Which solvable potential comes closest to a potential that changes its power?

In the continuum in three dimensions, H = −∇² + V(r) (ħ = 1, mass ½), with V(r) = 0.5(1 + r²)^(3/4). With n radial nodes, bound the levels (n = 0, ℓ = 3), (n = 2, ℓ = 1), (n = 3, ℓ = 0) and (n = 0, ℓ = 6) by pointwise comparison with solvable potentials. Errors, in brackets, are relative to the kinetic energy.

Bounds are rounded outwards (lower ones down, upper ones up). Errors and the gap come from the printed numbers.

Let U be V plus the centrifugal term. If U − W ≥ c everywhere, min–max puts each level above c plus W's level, and U − W ≤ c puts it below. Each c is proved in interval arithmetic, for rounded parameters. Only some of the forms tried are listed. On each side the last is the best, leaving aside any that barely improves on a simpler one. Errors are measured from the middle of the node count's interval.

For n = 0, ℓ = 3, U = 0.5(1 + r²)^(3/4) + 12/r², and a validated node count gives 4.99380 < E < 4.99381, with a kinetic energy near 2.02.
- The Coulomb form, W = s(s − 1)/r² − b/r, has the level −b²/(2n + 2s)². With s = 4 and b = 10.9: W = 12/r² − 10.9/r and U − W ≥ 6.443, tightest at r ≈ 2.9. Adding −(10.9/8)² ≈ −1.856 gives E ≥ 4.58 (20%).
- The Pöschl–Teller form, W = α²s(s − 1)/sinh²(αr) − α²b(b + 1) sech²(αr), has the level −α²(b − s − 2n)² if b > s + 2n. With α = 0.12, s = 3.94 and b = 33.8: W = 0.16680384/sinh²(0.12r) − 16.937856 sech²(0.12r) and U − W ≥ 17.82885, tightest at r ≈ 2.1 and 3.7. Adding −(0.12·29.86)² ≈ −12.83932 gives E ≥ 4.9895 (0.21%).
- From below, the search found no gain from moving s away from 4 in the Coulomb form.
- The oscillator form, W = s(s − 1)/r² + b²r², has the level b(4n + 2s + 1). With s = 4 and b = 0.454: W = 12/r² + 0.206116r² and U − W ≤ 0.9589, tightest at r ≈ 3.2. Adding 0.454·9 ≈ 4.0860 gives E ≤ 5.045 (2.5%).
- The trigonometric Rosen–Morse form, W = s(s − 1)α²/sin²(αr) − bα cot(αr), has the level −b²/(2n + 2s)² + α²(n + s)² inside a wall at π/α. With α = 0.37, s = 5.05 and b = 9.68: W = 2.79994725/sin²(0.37r) − 3.5816 cot(0.37r) and U − W ≤ 2.4441, tightest at r ≈ 2.2 and 3.7. Adding 1.8685² − (9.68/10.1)² ≈ 2.5727 gives E ≤ 5.017 (1.1%).
- From above, the search found no gain from moving s away from 4 in the oscillator form.
The gap is 1.4%. This is how far the two best curves lie from U:
r | 1.7 | 2.3 | 3 | 3.9 | 4.7
probability inside r | 2% | 15% | 48% | 86% | 98%
Pöschl–Teller, below | 0.0074 | 0.0009 | 0.0026 | 0.0005 | 0.0250
trigonometric Rosen–Morse, above | 0.0734 | 0.0018 | 0.0110 | 0.0018 | 0.1230

For n = 2, ℓ = 1, U = 0.5(1 + r²)^(3/4) + 2/r², and a validated node count gives 6.6226 < E < 6.6227, with a kinetic energy near 2.72.
- Pöschl–Teller, with α = 0.12, s = 1.97 and b = 34.5: W = 0.02751696/sinh²(0.12r) − 17.6364 sech²(0.12r) and U − W ≥ 18.3112, tightest at r ≈ 4.6. Adding −(0.12·28.53)² ≈ −11.7210 gives E ≥ 6.590 (1.2%).
- Trigonometric Rosen–Morse, with α = 0.4, s = 2.99 and b = 7.15: W = 0.952016/sin²(0.4r) − 2.86 cot(0.4r) and U − W ≤ 3.396, tightest at r ≈ 1.2 and 4.8. Adding 1.996² − (7.15/9.98)² ≈ 3.471 gives E ≤ 6.87 (9.1%).
- Oscillator, with s = 2 and b = 0.432: W = 2/r² + 0.186624r² and U − W ≤ 1.201, tightest at r ≈ 3.9. Adding 0.432·13 ≈ 5.616 gives E ≤ 6.82 (7.3%).

For n = 3, ℓ = 0, U = 0.5(1 + r²)^(3/4), and a validated node count gives 7.4359 < E < 7.4360, with a kinetic energy near 3.07.
- Pöschl–Teller, with α = 0.12, s = 0.99 and b = 34.9: W = −0.00014256/sinh²(0.12r) − 18.041904 sech²(0.12r) and U − W ≥ 18.5954, tightest at r ≈ 5.0. Adding −(0.12·27.91)² ≈ −11.2171 gives E ≥ 7.378 (1.9%).
- Trigonometric Rosen–Morse, with α = 0.4, s = 2.25 and b = 6.49: W = 0.45/sin²(0.4r) − 2.596 cot(0.4r) and U − W ≤ 4.056, tightest at r ≈ 0.89 and 5.3. Adding 2.1² − (6.49/10.5)² ≈ 4.028 gives E ≤ 8.09 (21%).
- Oscillator, with s = 1 and b = 0.425: W = 0.180625r² and U − W ≤ 1.3, tightest at r ≈ 4.2. Adding 0.425·15 ≈ 6.375 gives E ≤ 7.68 (7.9%).

For n = 0, ℓ = 6, U = 0.5(1 + r²)^(3/4) + 42/r², and a validated node count gives 7.62346 < E < 7.62347, with a kinetic energy near 3.16.
- Coulomb, with s = 7 and b = 24: W = 42/r² − 24/r and U − W ≥ 10.185, tightest at r ≈ 4.0. Adding −(24/14)² ≈ −2.939 gives E ≥ 7.24 (12%).
- Pöschl–Teller, with α = 0.086, s = 6.86 and b = 61: W = 0.2973162416/sinh²(0.086r) − 27.971672 sech²(0.086r) and U − W ≥ 29.29852, tightest at r ≈ 3.1. Adding −(0.086·54.14)² ≈ −21.67871 gives E ≥ 7.6198 (0.12%).
- Oscillator, with s = 7 and b = 0.424: W = 42/r² + 0.179776r² and U − W ≤ 1.3143, tightest at r ≈ 4.2. Adding 0.424·15 ≈ 6.3600 gives E ≤ 7.675 (1.6%).
- Trigonometric Rosen–Morse, with α = 0.26, s = 9.03 and b = 24: W = 4.90173684/sin²(0.26r) − 6.24 cot(0.26r) and U − W ≤ 3.89, tightest at r ≈ 5.1. Adding 2.3478² − (24/18.06)² ≈ 3.7462 gives E ≤ 7.637 (0.43%).

By these comparisons, the step from (n = 0, ℓ = 3) up to (n = 2, ℓ = 1) is between 1.57 and 1.84, which proves their order.